Weighted Anderson clusters for a spin-½ Heisenberg strip with three sites, two triangles and five squares per cell

Each cell n ∈ ℤ has spins aₙ, bₙ and cₙ of length ½ (ħ = 1), and

H = Σₙ [aₙ·bₙ + aₙ·cₙ + cₙ·bₙ₊₁ + aₙ·aₙ₊₁ + bₙ·bₙ₊₁ + bₙ·aₙ₊₁ + cₙ·cₙ₊₁].

Bound the ground-state energy per cell, e, by sharing each coupling among its copies in a finite cluster, equally and then optimally.

Gaps come from the printed, rounded bounds.

If the translates of K add up to H, then e is at least K's lowest level. All bounds are verified and rounded outwards. On the consecutive sites b₁, c₁, a₂, b₂, c₂, a₃ (written b₁…a₃), equal shares give

K = a₂·b₂ + a₂·c₂ + c₁·b₂ + a₂·a₃ + b₁·b₂ + (1/2) (b₁·a₂ + b₂·a₃) + c₁·c₂.

The sectors of K begin at −2.48304 for total spin 0 (5 multiplets), −2.195 for 1 (9), −0.778 for 2 (5) and 1.75 for 3 (1). The lowest is a root of 256λ⁴ + 1152λ³ + 1408λ² + 280λ − 81. So e ≥ −2.484.

On a₁…a₃, equal shares give

K = (1/2) (a₁·b₁ + a₂·b₂ + a₁·c₁ + a₂·c₂ + a₁·a₂ + a₂·a₃ + b₁·a₂ + b₂·a₃) + c₁·b₂ + b₁·b₂ + c₁·c₂.

The sectors of K begin at −2.3682 for total spin ½ (14 multiplets), −1.701 for 3/2 (14), −0.439 for 5/2 (6) and 1.75 for 7/2 (1). So e ≥ −2.369.

The lowest multiplet has ⟨a₁·b₁⟩ = −0.32 and ⟨a₂·b₂⟩ = −0.16; ⟨a₁·c₁⟩ = −0.341 and ⟨a₂·c₂⟩ = −0.367; ⟨a₁·a₂⟩ = −0.42 and ⟨a₂·a₃⟩ = −0.32; ⟨b₁·a₂⟩ = 0.10 and ⟨b₂·a₃⟩ = −0.06. To first order, moving part of a positive coupling to a copy with a higher mean raises the level, though the joint optimum need not follow this for every copy. Optimizing and rounding gives

K = a₂·b₂ + 0.4 a₁·c₁ + 0.6 a₂·c₂ + c₁·b₂ + 0.5 a₁·a₂ + 0.5 a₂·a₃ + b₁·b₂ + 1.2 b₁·a₂ − 0.2 b₂·a₃ + c₁·c₂.

The sectors of K begin at −2.248 for total spin ½, −2.245 for 3/2, −0.718 for 5/2 and 1.75 for 7/2. So e ≥ −2.248. This cluster's −2.247 in the table below uses the shares before rounding.

Matrix-product states of bond dimension χ give e ≤ −1.623 (χ = 2), −1.792 (χ = 4), −1.872 (χ = 8), −1.896 (χ = 16), −1.900 (χ = 32) and −1.901 (χ = 48). For 11 of the 25 clusters tried, picked by their results, the table has the lower bound with equal shares, that level's total spin, and the bound with optimized shares. A gap is the distance to −1.901 as a fraction of |e| ≈ 1.901.

cluster | spins | states | equal shares | total spin | gap | optimized | gap | time
a₁…c₂ | 6 | 64 | −2.489 | 0 | 31% | −2.481 | 31% | 0.02 s
a₁…a₃ | 7 | 128 | −2.369 | ½ | 25% | −2.247 | 18% | 0.04 s
a₁…b₃ | 8 | 256 | −2.243 | 0 | 18% | −2.123 | 12% | 0.06 s
b₁…a₄ | 9 | 512 | −2.049 | ½ | 7.8% | −2.014 | 5.9% | 0.09 s
a₁…a₄ | 10 | 1024 | −2.115 | 0 | 11% | −2.003 | 5.4% | 0.3 s
a₁…b₄ | 11 | 2048 | −2.054 | ½ | 8.0% | −1.982 | 4.3% | 0.4 s
a₁…c₄ | 12 | 4096 | −2.082 | 0 | 9.5% | −1.965 | 3.4% | 0.9 s
b₁…a₅ | 12 | 4096 | −2.038 | 1 | 7.2% | −1.986 | 4.5% | 1 s
c₁…b₅ | 12 | 4096 | −2.082 | 0 | 9.5% | −1.965 | 3.4% | 0.9 s
a₁…a₅ | 13 | 8192 | −2.062 | ½ | 8.5% | −1.959 | 3.1% | 1 s
b₁…c₅ | 14 | 16384 | −2.059 | 0 | 8.3% | −1.946 | 2.4% | 6 s

So −1.946 ≤ e ≤ −1.901. The lower bound comes from the row b₁…c₅, whose shares are listed below. Optimized, b₁…a₄ already beats the −2.038 of twelve spins with equal shares.

On b₁…c₅, the rounded shares below, listed from left to right, prove e ≥ −1.946. At the optimum, some state of the lowest level gives all copies of a term one mean. The means are uncertified.

term | copies' means at equal shares | new shares | common mean at the optimum | trial state
aₙ·bₙ | −0.11, −0.21, −0.26, −0.35 | 0.13, 0.42, 0.41, 0.04 | −0.278 | −0.306
aₙ·cₙ | −0.26, −0.35, −0.32, −0.49 | 0.2, 0.45, 0.36, −0.01 | −0.378 | −0.383
cₙ·bₙ₊₁ | −0.58, −0.43, −0.41, −0.40 | 0.06, 0.33, 0.41, 0.2 | −0.378 | −0.383
aₙ·aₙ₊₁ | −0.35, −0.37, −0.37 | 0.29, 0.48, 0.23 | −0.350 | −0.325
bₙ·bₙ₊₁ | 0.01, −0.34, −0.29, −0.35 | 0.08, 0.27, 0.41, 0.24 | −0.344 | −0.325
bₙ·aₙ₊₁ | −0.52, 0.02, 0.06, 0.14 | 0.02, 0.3, 0.4, 0.28 | 0.102 | 0.125
cₙ·cₙ₊₁ | −0.35, −0.29, −0.29, −0.40 | 0.16, 0.33, 0.34, 0.17 | −0.320 | −0.304

Periodic rings have the uncertified energies per cell −1.7584 for 3 cells (above [−1.946, −1.901]), −1.9463 for 4 (below) and −1.8620 for 5 (above).

With coupling J on cₙ·cₙ₊₁, the cluster a₁…a₃ has these rounded best shares. The upper bounds use χ ≤ 16.

J | equal-share bound | shares of aₙ·bₙ | aₙ·cₙ | aₙ·aₙ₊₁ | bₙ·aₙ₊₁ | e ≥ | e ≤
0.25 | −2.079 | 0, 1 | 0.5, 0.5 | 0.5, 0.5 | 1, 0 | −1.899 | −1.700
0.5 | −2.147 | 0, 1 | 0.5, 0.5 | 0.5, 0.5 | 1, 0 | −1.997 | −1.758
1.5 | −2.659 | 0, 1 | 0.5, 0.5 | 0.5, 0.5 | 1.25, −0.25 | −2.564 | −2.056
2 | −2.984 | 0, 1 | 0.5, 0.5 | 0.5, 0.5 | 1.25, −0.25 | −2.903 | −2.231